Bounds on CH₂⁶⁺ (isosceles triangle with apex angle 120°, R = 1 bohr) carried over from other molecules

Two electrons move in the continuum around fixed nuclei: H(1) and H(2) are each a distance R from C, at an angle of 120°, where R = 1. In atomic units Ĥ = h₁ + h₂ + 1/r₁₂, with h = −∇²/2 − 1/r_H(1) − 6/r_C − 1/r_H(2). Energies omit the nuclear repulsion, 2·6/1 + 1/1.732 ≈ 12.577. The point group is C2v, with H(1) at (0, 0.87, −0.38), C at (0, 0, 0.13) and H(2) at (0, −0.87, −0.38). How well do certified results for other charges and sizes bound the energy E of its lowest singlet and triplet, with no new integral?

Bounds are rounded outwards (lower ones down, upper ones up), with L/κ and its weighted sum rounded down and the cost of missing charge up. Percentages come from the printed numbers.

Let another molecule have the certified lower bound L, and fit on some of these centres when enlarged κ times. Scaling gives κT − ΣZ/r + 1/r₁₂ ≥ L/κ with its charges Z, where T is the kinetic energy. Averaging over equivalent placings shares those charges out. From a library of solved molecules of comparable charge and size, a linear program picks some, with weights w that use no more repulsion than Ĥ has (Σw ≤ 1), and leave a share t = 1 − Σwκ ≥ 0 of T. If charges totalling z are missing once w is rounded down, they and tT are bounded like a hydrogenic atom, which costs z²/t for singlets and 5z²/(8t) for triplets. Then E is at least Σ wL/κ less that cost. Each row names a molecule, its charges and the centres that it is put on, and κ is the first two centres' distance here over that in the molecule (rounded up if irrational). The linear program is run with molecules of up to two and then three centres, and a run is left out if it closes under a tenth of the remaining gap to the direct upper bound below.

singlets of diatomics | L | κ | Z at H(1) | Z at C | L/κ | w
BHe⁵⁺ (5, 2) on C, H(1) | −25.252 | 1/1.25 = 0.8 | 1 | 5 | −31.565 | 0.906
FHe⁹⁺ (9, 2) on C, H(1) | −82.228 | 1/0.6 = 5/3 | 1 | 9 | −49.337 | 0.093
weighted sum |  | 0.8798 | 0.999 | 5.367 | −33.1863 | 0.999

With z = 2·0.001 + 0.633 and t = 0.1202, E ≥ −33.1863 − 3.3547 = −36.5410. From above, the library's best singlet trial function for this shape, that of BeHe₂⁶⁺ (2, 4, 2) on H(1), C, H(2), with κ = 2/3, has T ≤ 13.552, 1/r₁₂ ≤ 2.174 and Σ1/r ≥ 1.350 at H(1)/H(2) and 7.335 at C, so E ≤ 13.552/(2/3)² + (2.174 − 2·1.350 − 6·7.335)/(2/3) ≤ −36.312.

triplets of diatomics | L | κ | Z at H(1) | Z at C | L/κ | w
BHe⁵⁺ (5, 2) on C, H(1) | −19.284 | 1/1.25 = 0.8 | 1 | 5 | −24.105 | 0.835
FHe⁹⁺ (9, 2) on C, H(1) | −57.322 | 1/0.6 = 5/3 | 1 | 9 | −34.394 | 0.164
weighted sum |  | 353/375 | 0.999 | 5.651 | −25.7683 | 0.999

With z = 2·0.001 + 0.349 and t = 22/375, E ≥ −25.7683 − 1.3126 = −27.0809.

triplets of up to three centres | L | κ | Z at H(1) | Z at C | L/κ | w
BeH₂⁴⁺ (1, 4, 1) on H(1), C, H(2) | −12.539 | 1/1.25 = 0.8 | 1 | 4 | −15.674 | 1/12
BeHe₂⁶⁺ (2, 4, 2) on H(1), C, H(2) | −15.496 | 1/1.5 = 2/3 | 2 | 4 | −23.244 | 11/36
NeH⁹⁺ (10, 1) on C, H(1) | −64.576 | 1/0.6 = 5/3 | 0.5 | 10 | −38.746 | 5/18
BH⁴⁺ (5, 1) on C, H(1) | −16.707 | 1/1.25 = 0.8 | 0.5 | 5 | −20.884 | 1/3
weighted sum |  | 1 | 1 | 6 | −26.1327 | 1

No charge is missing, so E ≥ −26.1327. From above, the library's best triplet trial function for this shape, that of BH₂⁵⁺ (1, 5, 1) on H(1), C, H(2), with κ = 1, has T ≤ 15.744, 1/r₁₂ ≤ 1.017 and Σ1/r ≥ 2.155 at H(1)/H(2) and 6.240 at C, so E ≤ 15.744 + (1.017 − 2·2.155 − 6·6.240) ≤ −24.989.

Solving this system directly shows the losses. In brackets is each bound's distance from the direct upper bound, relative to the ionization energy (the ion's ground energy, from a separate trial function, less this level's upper bound: −20.002 + 36.411 = 16.409 for ¹A₁, −20.002 + 25.574 = 5.572 for ³A₁):

spin | direct enclosure | direct, without electron repulsion | carried lower bounds | carried upper bound
singlet | [−36.4116539, −36.4116403] | −40.008 (22%) | −36.5410 (0.79%) | −36.312 (0.61%)
triplet | [−25.575572, −25.574694] | −26.794 (22%) | −27.0809 (27%), −26.1327 (10%) | −24.989 (11%)

The carried bounds alone put the triplet at least 10.1793 above the singlet.